Li₃Be¹²⁺ as a rectangle, lowest π state: a lower bound from the local energy, built term by term

An electron moves around these fixed nuclei, with positions (x, y, z) in bohr:
  1: charge 4 at (1.04, 0.74, 0)
  2: charge 3 at (1.04, −1.26, 0)
  3: charge 3 at (−1.76, 0.74, 0)
  4: charge 3 at (−1.76, −1.26, 0)
E is the lowest level that is odd in z. In atomic units, without the constant repulsion between the nuclei, H = −∇²/2 + V, where V is the sum over the nuclei of −(charge)/(distance from the nucleus). The lowest such state is χ = z times a positive function, as it has no nodes beyond those that its symmetry forces. Since ∇²χ = 0, ∇²(χf) = χΔf, where Δf = ∇²f + 2∇χ·∇f/χ.
A variational calculation with many Gaussians gives E ≈ −5.503 (computed). The task is to prove a lower bound without a basis set.

Terms that are alike share a coefficient, and are written as sums:
  Σ is over all the nuclei
  Σ_A is over nucleus 1
  Σ_B is over nucleus 2
  Σ_C is over nucleus 3
  Σ_D is over nucleus 4
  Σ_K is over the pair (1, 2), 2.0 apart
  Σ_L is over the pair (3, 4), 2.0 apart
  Σ_M is over the pair (1, 3), 2.8 apart
  Σ_N is over the pair (2, 4), 2.8 apart
  Σ_O is over the pair (1, 4), 3.4 apart
  Σ_P is over the pair (2, 3), 3.4 apart
Inside a sum, a is the electron's distance from the first nucleus and b from the second. So |∇a| = 1 and Δa = 4/a, and c = ∇a·∇b is the cosine of the angle between the directions to the two nuclei. Also r² = x² + y² + z².

The local energy of φ = χ exp(−S) is
  W = Hφ/φ = V + ΔS/2 − |∇S|²/2.
For any state ψ of this symmetry, integration by parts gives ⟨ψ|H − W|ψ⟩ = ∫|∇ψ − ψ∇φ/φ|²/2 ≥ 0, so E ≥ inf W (Barta's inequality). Here S must be finite inside the region. It may have cusps, but no kink across a surface, which would add a delta function to W. W is concave in the coefficients of S, so optimizing them is a convex problem with one constraint for each configuration, and only a few constraints are active. Adding a multiple of f to S changes W at the rate Δf/2 − ∇S·∇f. It can raise the best bound by at most its coefficient times the sum of these rates, weighted by the active constraints' Lagrange multipliers. Limits are for ε → 0⁺. Where W diverges, the constraint is that its leading coefficient is not negative, and the rates are those of that coefficient. The rates use the printed coefficients. Multipliers and optimized values are only computed. The multipliers add up to 1, apart from those where W diverges, and negligible ones are left out. “Proved” means that W ≥ the bound was verified for all configurations by interval arithmetic on boxes, with 1/r as a coordinate far away, and with each pole bounded through its coefficient. Proved bounds are rounded down, and the gaps and their percentages come from the bounds and E as printed.

Start with S = α Σ_A(a) + β Σ_B(a) + γ Σ_C(a) + δ Σ_D(a), a product of orbitals on all the nuclei. W's poles at the nuclei must not be negative, so α ≥ 2, β ≥ 3/2, γ ≥ 3/2 and δ ≥ 3/2. But far away all the ∇a are parallel, so |∇S|² tends to at least 169/4, and the best bound is only −169/8. S needs each cusp only near its own nucleus.

Each new term comes from a scan of simple ones, with additive constants sized from the variational calculation. Every candidate in turn is added, with all the coefficients roughly optimized, and one is picked by how close its bound comes to the computed E, with a penalty for a long formula. The other candidates shown are sampled afterwards, favouring those that gain, but leaving out any that beat it or nearly tie. Pairs of the candidates shown are tried too, though some may be skipped. A pair is kept only if it looks clearly better than those tried that include the term picked and have no tiny coefficient. The search also tries dropping a term that it added earlier. These tries are reported only when they are adopted.

Round 1. About 420 candidates are tried for a term ηf, including these:
  f = Σ_N(ln(a² + b²)), Δf = Σ_N(20/(a² + b²) − 4a²/(a² + b²)² − 4b²/(a² + b²)² − 8abc/(a² + b²)²).
  f = √(3 + r²), Δf = 5/√(3 + r²) − r²/((3 + r²)√(3 + r²)).
  f = ln(2 Σ_A(exp(−a)) + Σ_B(exp(−a)) + Σ_C(exp(−a)) + Σ_D(exp(−a))).
  f = Σ_B(a²/(3 + a)), Δf = Σ_B(10/(3 + a) − 8a/(3 + a)² + 2a²/(3 + a)³).
  f = Σ_M(1/(3 + ab)), Δf = Σ_M(−4a/(b(3 + ab)²) − 4b/(a(3 + ab)²) − 2c/(3 + ab)² + 2a²/(3 + ab)³ + 2b²/(3 + ab)³ + 4abc/(3 + ab)³).
  f = Σ_C(ln(3 + a²)), Δf = Σ_C(10/(3 + a²) − 4a²/(3 + a²)²).
With all the coefficients optimized again:
  f | best η | bound
  Σ_N(ln(a² + b²)) | no gain (meaning under about 1% of what is left to gain)
  √(3 + r²) | −5.4 | −6.37
  ln(2 Σ_A(exp(−a)) + Σ_B(exp(−a)) + Σ_C(exp(−a)) + Σ_D(exp(−a))) | −2.0 | −5.64
  Σ_B(a²/(3 + a)) | −0.93 | −16.40
  Σ_M(1/(3 + ab)) | −13 | −12.60
  Σ_C(ln(3 + a²)) | no gain
Keep ln(2 Σ_A(exp(−a)) + Σ_B(exp(−a)) + Σ_C(exp(−a)) + Σ_D(exp(−a))), so that S = α Σ_A(a) + β Σ_B(a) + γ Σ_C(a) + δ Σ_D(a) + η ln(2 Σ_A(exp(−a)) + Σ_B(exp(−a)) + Σ_C(exp(−a)) + Σ_D(exp(−a))).
With η = −2, δ = 0.26, γ = −0.01, β = 0.1 and α = 0.36, E ≥ −5.651 is proved, which leaves a gap of 0.15 to the computed E.
At the optimum, the active constraints are:
  (1) (0.41, −0.23, 0.95), 1.5 from nuclei 1 and 2: multiplier 0.75
  (2) (1.5, 1.2, 0), 0.65 from nucleus 1: multiplier 0.22
  (3) (−2.1, 0.9, 0), 0.38 from nucleus 3: multiplier 0.03

Round 2. About 410 candidates are tried for a term ζf, including these:
  f = Σ_C(√(1 + a²)), Δf = Σ_C(5/√(1 + a²) − a²/((1 + a²)√(1 + a²))).
  f = Σ_N(ab/(a + b)), Δf = Σ_N(4a/(b(a + b)) + 4b/(a(a + b)) + 2c/(a + b) − 2a(3 + c)/(a + b)² − 2b(3 + c)/(a + b)² + 4ab(1 + c)/(a + b)³).
  f = ln(Σ_A(exp(−1.5a)) + 0.5 Σ_B(exp(−1.5a)) + Σ_C(exp(−1.5a)) + Σ_D(exp(−1.5a))).
  f = √(3 + r²).
With all the coefficients optimized again:
  f | rates at (1), (2), (3) | weighted sum | best ζ | bound
  Σ_C(√(1 + a²)) | 0.344, −1.40, 1.42 | −0.0074 | no gain
  Σ_N(ab/(a + b)) | 0.17, −0.88, −0.56 | −0.083 | −0.20 | −5.635
  ln(Σ_A(exp(−1.5a)) + 0.5 Σ_B(exp(−1.5a)) + Σ_C(exp(−1.5a)) + Σ_D(exp(−1.5a))) | 0.40, −0.46, −3.8 | 0.085 | 0.50 | −5.601
  √(3 + r²) | 0.46, −1.1, −1.2 | 0.067 | 0.68 | −5.611
Keep ln(Σ_A(exp(−1.5a)) + 0.5 Σ_B(exp(−1.5a)) + Σ_C(exp(−1.5a)) + Σ_D(exp(−1.5a))), so that S = α Σ_A(a) + β Σ_B(a) + γ Σ_C(a) + δ Σ_D(a) + η ln(2 Σ_A(exp(−a)) + Σ_B(exp(−a)) + Σ_C(exp(−a)) + Σ_D(exp(−a))) + ζ ln(Σ_A(exp(−1.5a)) + 0.5 Σ_B(exp(−1.5a)) + Σ_C(exp(−1.5a)) + Σ_D(exp(−1.5a))).
With ζ = 0.5, η = −2.9, δ = 0.15, γ = 0.033, β = 0.11 and α = 0.25, E ≥ −5.606 is proved, which leaves a gap of 0.10.
At the optimum, the active constraints are:
  (1) (0.59, 0.22, 1.03), 1.2 from nucleus 1: multiplier 0.61
  (2) (−0.7, 0, 0.8), 1.5 from nucleus 3: multiplier 0.18
  (3) (1.56, 1.06, 0.01), 0.61 from nucleus 1: multiplier 0.16
  (4) (1.5, −1.5, 0), 0.52 from nucleus 2: multiplier 0.05

Round 3. About 410 candidates are tried for a term κf, including these:
  f = Σ_K(1/(a² + b²)), Δf = Σ_K(−20/(a² + b²)² + 8a²/(a² + b²)³ + 8b²/(a² + b²)³ + 16abc/(a² + b²)³).
  f = Σ_L(ab/(1 + a + b)), Δf = Σ_L(4a/(b(1 + a + b)) + 4b/(a(1 + a + b)) + 2c/(1 + a + b) − 2a(3 + c)/(1 + a + b)² − 2b(3 + c)/(1 + a + b)² + 4ab(1 + c)/(1 + a + b)³).
  f = Σ_K(1/(a + b)), Δf = Σ_K(−4/(a(a + b)²) − 4/(b(a + b)²) + 4(1 + c)/(a + b)³).
  f = 1/Σ(1/(0.5 + a)), for which, with m for the sum, ∇m = Σ((−1/(0.5 + a)²)∇a), Δm = Σ(2/(0.5 + a)³ − 4/(a(0.5 + a)²)) and Δf = 2|∇m|²/m³ − Δm/m².
  f = ln(Σ(1/(2 + a))), for which, with m for the sum, ∇m = Σ((−1/(2 + a)²)∇a), Δm = Σ(2/(2 + a)³ − 4/(a(2 + a)²)) and Δf = Δm/m − |∇m|²/m².
  f = Σ_K(ln(1 + ab)), Δf = Σ_K(4a/(b(1 + ab)) + 4b/(a(1 + ab)) + 2c/(1 + ab) − a²/(1 + ab)² − b²/(1 + ab)² − 2abc/(1 + ab)²).
With all the coefficients optimized again:
  f | rates at (1), (2), (3), (4) | weighted sum | best κ | bound
  Σ_K(1/(a² + b²)) | 0.11, 0.043, 0.21, 0.21 | 0.12 | 0.13 | −5.587
  Σ_L(ab/(1 + a + b)) | 0.14, 0.42, −0.92, −0.79 | −0.026 | −0.24 | −5.597
  Σ_K(1/(a + b)) | 0.084, 0.033, 0.17, 0.092 | 0.089 | 0.36 | −5.575
  1/Σ(1/(0.5 + a)) | −0.063, 0.076, −0.0018, 0.25 | −0.013 | no gain
  ln(Σ(1/(2 + a))) | 0.030, −0.095, 0.13, −0.023 | 0.021 | 1.7 | −5.584
  Σ_K(ln(1 + ab)) | −0.24, −0.088, 0.0060, 0.87 | −0.12 | −0.081 | −5.596
Keep Σ_K(1/(a + b)), so that S = α Σ_A(a) + β Σ_B(a) + γ Σ_C(a) + δ Σ_D(a) + η ln(2 Σ_A(exp(−a)) + Σ_B(exp(−a)) + Σ_C(exp(−a)) + Σ_D(exp(−a))) + ζ ln(Σ_A(exp(−1.5a)) + 0.5 Σ_B(exp(−1.5a)) + Σ_C(exp(−1.5a)) + Σ_D(exp(−1.5a))) + κ Σ_K(1/(a + b)).
With κ = 0.36, ζ = 0.5, η = −2.92, δ = 0.12, γ = 0.07, β = 0.14 and α = 0.255, E ≥ −5.579 is proved, which leaves a gap of 0.076.
At the optimum, the active constraints are:
  (1) (0.63, 0.2, 1.06), 1.3 from nucleus 1: multiplier 0.48
  (2) (−0.7, 0, 1), 1.6 from nucleus 3: multiplier 0.24
  (3) (1.67, 0.86, 0), 0.64 from nucleus 1: multiplier 0.15
  (4) (1.1, 0.1, 0), 0.64 from nucleus 1: multiplier 0.07
  (5) (−2.45, 0.9, 0), 0.71 from nucleus 3: multiplier 0.06

Round 4. About 410 candidates are tried for a term νf, including these:
  f = Σ_M(1/(a + b)), Δf = Σ_M(−4/(a(a + b)²) − 4/(b(a + b)²) + 4(1 + c)/(a + b)³).
  f = Σ_M(a/(3 + b)), Δf = Σ_M(4/(a(3 + b)) − 4a/(b(3 + b)²) − 2c/(3 + b)² + 2a/(3 + b)³).
  f = Σ_A(1/(0.3 + a²)), Δf = Σ_A(8a²/(0.3 + a²)³ − 10/(0.3 + a²)²).
  f = Σ_O(ln(a + b)), Δf = Σ_O(4/(a(a + b)) + 4/(b(a + b)) − 2(1 + c)/(a + b)²).
  f = Σ_P(a/(3 + b)), Δf = Σ_P(4/(a(3 + b)) − 4a/(b(3 + b)²) − 2c/(3 + b)² + 2a/(3 + b)³).
  f = Σ_N((a − b)²/(a + b)²), Δf = Σ_N(8(a − b)/(a(a + b)²) − 8(a − b)/(b(a + b)²) + 4(1 − c)/(a + b)² − 8(a − b)²/(a(a + b)³) − 8(a − b)²/(b(a + b)³) + 12(1 + c)(a − b)²/(a + b)⁴).
  f = ln(Σ(1/(2 + a))).
With all the coefficients optimized again:
  f | rates at (1), (2), (3), (4), (5) | weighted sum | best ν | bound
  Σ_M(1/(a + b)) | 0.037, −0.0051, 0.13, −0.082, 0.14 | 0.039 | 0.58 | −5.557
  Σ_M(a/(3 + b)) | −0.032, −0.087, 0.11, 0.31, −0.57 | −0.032 | −0.59 | −5.564
  Σ_A(1/(0.3 + a²)) | 0.78, 0.15, 0.97, −2.1, 0.099 | 0.41 | 0.0077 | −5.573
  Σ_O(ln(a + b)) | −0.015, 0.087, −0.37, 0.62, −0.48 | −0.027 | −0.27 | −5.569
  Σ_P(a/(3 + b)) | 0.025, −0.064, 0.016, 0.46, −0.63 | −0.0066 | no gain
  Σ_N((a − b)²/(a + b)²) | 0.078, 0.054, −0.029, −0.46, −0.0090 | 0.013 | no gain
  ln(Σ(1/(2 + a))) | 0.0407, −0.0275, 0.106, −0.403, 0.160 | 0.010 | 0.68 | −5.571
Keep Σ_M(1/(a + b)), so that S = α Σ_A(a) + β Σ_B(a) + γ Σ_C(a) + δ Σ_D(a) + η ln(2 Σ_A(exp(−a)) + Σ_B(exp(−a)) + Σ_C(exp(−a)) + Σ_D(exp(−a))) + ζ ln(Σ_A(exp(−1.5a)) + 0.5 Σ_B(exp(−1.5a)) + Σ_C(exp(−1.5a)) + Σ_D(exp(−1.5a))) + κ Σ_K(1/(a + b)) + ν Σ_M(1/(a + b)).
With ν = 0.6, κ = 0.38, ζ = 0.46, η = −2.87, δ = 0.1, γ = 0.125, β = 0.176 and α = 0.262, E ≥ −5.558 is proved, which leaves a gap of 0.055.
At the optimum, the active constraints with the largest multipliers are:
  (1) (0.38, −0.02, 1.17), 1.5 from nucleus 1: multiplier 0.4
  (2) (1.7, 1.1, 0), 0.75 from nucleus 1: multiplier 0.2
  (3) (−0.6, 0.2, 0), 1.3 from nucleus 3: multiplier 0.14
  (4) (−0.6, −0.1, 1.1), 1.8 from nucleus 3: multiplier 0.1

Round 5. About 400 candidates are tried for a term τf, including these:
  f = y²/(3 + r²)², Δf = 2/(3 + r²)² − 36y²/(3 + r²)³ + 24r²y²/(3 + r²)⁴.
  f = Σ_N((a − b)³), Δf = Σ_N(−12a²/b + 48a + 12b²/a − 48b − 12ac + 12bc).
  f = Σ_M((a − b)²/(a + b)²), Δf = Σ_M(8(a − b)/(a(a + b)²) − 8(a − b)/(b(a + b)²) + 4(1 − c)/(a + b)² − 8(a − b)²/(a(a + b)³) − 8(a − b)²/(b(a + b)³) + 12(1 + c)(a − b)²/(a + b)⁴).
  f = Σ_C(1/(3 + a²)), Δf = Σ_C(8a²/(3 + a²)³ − 10/(3 + a²)²).
  f = ln(Σ_A(exp(−2a)) + Σ_B(exp(−2a)) + 0.03 Σ_C(exp(−2a)) + Σ_D(exp(−2a))).
With all the coefficients optimized again:
  f | best τ | bound
  y²/(3 + r²)² | 0.35 | −5.548
  Σ_N((a − b)³) | no gain
  Σ_M((a − b)²/(a + b)²) | no gain
  Σ_C(1/(3 + a²)) | −0.36 | −5.554
  ln(Σ_A(exp(−2a)) + Σ_B(exp(−2a)) + 0.03 Σ_C(exp(−2a)) + Σ_D(exp(−2a))) | 0.029 | −5.551
Keep y²/(3 + r²)², so that S = α Σ_A(a) + β Σ_B(a) + γ Σ_C(a) + δ Σ_D(a) + η ln(2 Σ_A(exp(−a)) + Σ_B(exp(−a)) + Σ_C(exp(−a)) + Σ_D(exp(−a))) + ζ ln(Σ_A(exp(−1.5a)) + 0.5 Σ_B(exp(−1.5a)) + Σ_C(exp(−1.5a)) + Σ_D(exp(−1.5a))) + κ Σ_K(1/(a + b)) + ν Σ_M(1/(a + b)) + τy²/(3 + r²)².
With τ = 0.35, ν = 0.5, κ = 0.38, ζ = 0.51, η = −2.98, δ = 0.1, γ = 0.113, β = 0.157 and α = 0.24, E ≥ −5.551 is proved, which leaves a gap of 0.048.

So far, S = 0.24 Σ_A(a) + 0.157 Σ_B(a) + 0.113 Σ_C(a) + 0.1 Σ_D(a) − 2.98 ln(2 Σ_A(exp(−a)) + Σ_B(exp(−a)) + Σ_C(exp(−a)) + Σ_D(exp(−a))) + 0.51 ln(Σ_A(exp(−1.5a)) + 0.5 Σ_B(exp(−1.5a)) + Σ_C(exp(−1.5a)) + Σ_D(exp(−1.5a))) + 0.38 Σ_K(1/(a + b)) + 0.5 Σ_M(1/(a + b)) + 0.35y²/(3 + r²)²
gives E ≥ −5.551. The gap is 0.87% of the binding energy, −E.

The search went further. Those steps are left out, as each gained little or was not proved, but they did lead to a better bound. The best one proved is E ≥ −5.545, which leaves a gap of 0.042, and comes from
  S = 0.255 Σ_A(a) + 0.191 Σ_B(a) + 0.127 Σ_C(a) + 0.09 Σ_D(a) − 3.033 ln(2 Σ_A(exp(−a)) + Σ_B(exp(−a)) + Σ_C(exp(−a)) + Σ_D(exp(−a))) + 0.53 ln(Σ_A(exp(−1.5a)) + 0.5 Σ_B(exp(−1.5a)) + Σ_C(exp(−1.5a)) + Σ_D(exp(−1.5a))) + 0.1 Σ_K(1/(a + b)) + 0.56 Σ_M(1/(a + b)) + 0.36y²/(3 + r²)² − 0.2 Σ_K(ln(a + b)).